Freezing one spin at a time: a lower bound for a C₁₃H₁₃ anion with one hexagon in the Hubbard model

The neutral parent is C₁₃H₁₃, with the SMILES [CH2]c1ccc(C=C(C=C)C=C)cc1. Its 13 carbons, numbered in that order, have one π orbital each, and the 13 bonds are 1–2–…–9, 10–11, 12–13, 2–13, 5–12 and 7–10. The Hamiltonian is H = −t Σ hᵢⱼ + U Σ nᵢ↑nᵢ↓, where hᵢⱼ = Σσ (c†ᵢσ cⱼσ + h.c.) hops along a bond. Here t = 1 and U = 4, so energies are in units of t.

We bound E₀, the lowest energy of this finite lattice model with 14 π electrons, from below using only 13×13 matrices.

Bounds are rounded outwards (lower ones down, upper ones up), unless marked “about”. Gaps and percentages come from the printed numbers.

The Hückel levels are ±2.236, ±1.932, ±1.414, ±1 (twice), ±0.518 and 0, so 14 free electrons close a shell below a gap of 0.518. Minimizing the one-body part and the interaction separately gives about −12.20. From above, the best determinant found, which breaks spin symmetry with |n↑ − n↓| up to 0.88, gives −2.891 and a matrix-product state of bond dimension 200 gives E₀ ≤ −4.733, a correlation energy of 1.842.

Every multiplet has a state with seven electrons of each spin. Write H = H↑ + H↓, where H↑ has the up spins' one-body terms and half of the interaction. The down electrons don't move in H↑ (a Falicov–Kimball model), so its minimum is found by freezing them on seven atoms, raising those by 2, and filling the lowest seven levels. H↓ has the same minimum. There are 1,716 patterns, in 636 symmetry classes, and all were bounded in interval arithmetic in 0.06 s. These are the lowest eight and the highest two. A bond is cut if just one of its ends holds a frozen electron.

frozen on | equivalent patterns | bonds cut | moving electrons there | energy ≥
{2, 4, 5, 6, 8, 10, 12} | 1 | 10 | 1.89 | −2.9887
{2, 4, 6, 7, 8, 10, 12} | 1 | 10 | 1.89 | −2.9629
{2, 3, 4, 6, 8, 10, 12} | 2 | 11 | 1.94 | −2.9120
{2, 4, 5, 6, 9, 10, 12} | 2 | 9 | 1.93 | −2.8423
{2, 4, 6, 7, 9, 10, 12} | 2 | 11 | 1.95 | −2.8301
{2, 4, 5, 7, 9, 11, 12} | 1 | 11 | 1.93 | −2.8280
{2, 4, 6, 8, 9, 10, 12} | 2 | 12 | 1.99 | −2.8270
{1, 2, 3, 5, 8, 10, 13} | 1 | 9 | 1.88 | −2.8244
{2, 3, 4, 5, 6, 12, 13} | 1 | 2 | not unique | −1.5356
{1, 2, 3, 4, 5, 12, 13} | 1 | 1 | not unique | −1.4946

With {2, 4, 5, 6, 8, 10, 12} frozen, the filled levels are −1.248, −1.175, −0.414 (twice), −0.226, −0.126 and 0.615, and the next is 2.126. Before rounding, the filled levels add up to the table's first energy, so E₀ ≥ 2×(−2.9887) = −5.9774. That closes 83% of the distance from −12.20 to the upper bound and leaves 68% of the correlation energy.

Nothing yet makes the frozen and the moving electrons share one density, as the two spins do at Sᶻ = 0 in any multiplet. Adding Σ wᵢ(nᵢ↑ − nᵢ↓) to H↑ and subtracting it from H↓ leaves H unchanged, and keeps the halves mirror images. A moving electron now pays wᵢ and a frozen one −wᵢ. The table gives mean densities per spin and atom for the pattern above, each rounded on its own, and tuned values of w, with w₁ = 0.

equivalent atoms | frozen | moving | trial state | w
1 | 0 | 0.91 | 0.54 | 0
2 | 1 | 0.25 | 0.54 | −0.2
3, 13 | 0 | 0.83 | 0.54 | −0.12
4, 12 | 1 | 0.25 | 0.53 | −0.13
5 | 1 | 0.52 | 0.57 | −0.18
6 | 1 | 0.23 | 0.55 | −0.08
7 | 0 | 0.79 | 0.56 | −0.16
8, 10 | 1 | 0.19 | 0.52 | −0.14
9, 11 | 0 | 0.88 | 0.52 | −0.05

lowest patterns now | bonds cut | filled levels' sum ≥ | Σw over the pattern | energy ≥
{1, 3, 6, 8, 9, 10, 12} | 10 | −3.3702 | −0.66 | −2.7102
{2, 4, 5, 7, 9, 11, 12} | 11 | −3.6078 | −0.9 | −2.7078
{1, 3, 4, 5, 7, 9, 13} | 10 | −3.4666 | −0.76 | −2.7066
{1, 3, 4, 5, 8, 10, 13} | 10 | −3.5329 | −0.83 | −2.7029
{3, 5, 6, 7, 9, 11, 13} | 10 | −3.4625 | −0.76 | −2.7025
{3, 4, 5, 7, 9, 11, 13} | 10 | −3.5106 | −0.81 | −2.7006

So E₀ ≥ 2×(−2.7102) = −5.4204, and the gap shrinks by 45%, to 37% of the correlation energy. For other U and electron numbers N the same steps give:

U | N | a lowest pattern at w = 0 | bonds cut | E₀ ≥ | with tuned w | E₀ ≤ (determinant)
−4 | 14 | {1, 3, 5, 7, 9, 11, 13} | 13 | −36.623 | −36.336 | −34.033
0.5 | 14 | {2, 4, 5, 6, 8, 10, 12} | 10 | −14.506 | −14.395 | −14.300
2 | 14 | {2, 4, 5, 6, 8, 10, 12} | 10 | −10.274 | −9.911 | −8.664
8 | 14 | {2, 4, 5, 6, 8, 10, 12} | 10 | 0.422 | 0.995 | 3.769
16 | 14 | {2, 4, 5, 6, 8, 10, 12} | 10 | 10.263 | 10.676 | 13.016
4 | 12 | {1, 3, 7, 9, 11, 13} | 10 | −9.978 | −9.421 | −6.891
4 | 16 | {2, 3, 4, 5, 7, 8, 10, 13} | 7 | 0.384 | 1.221 | 3.775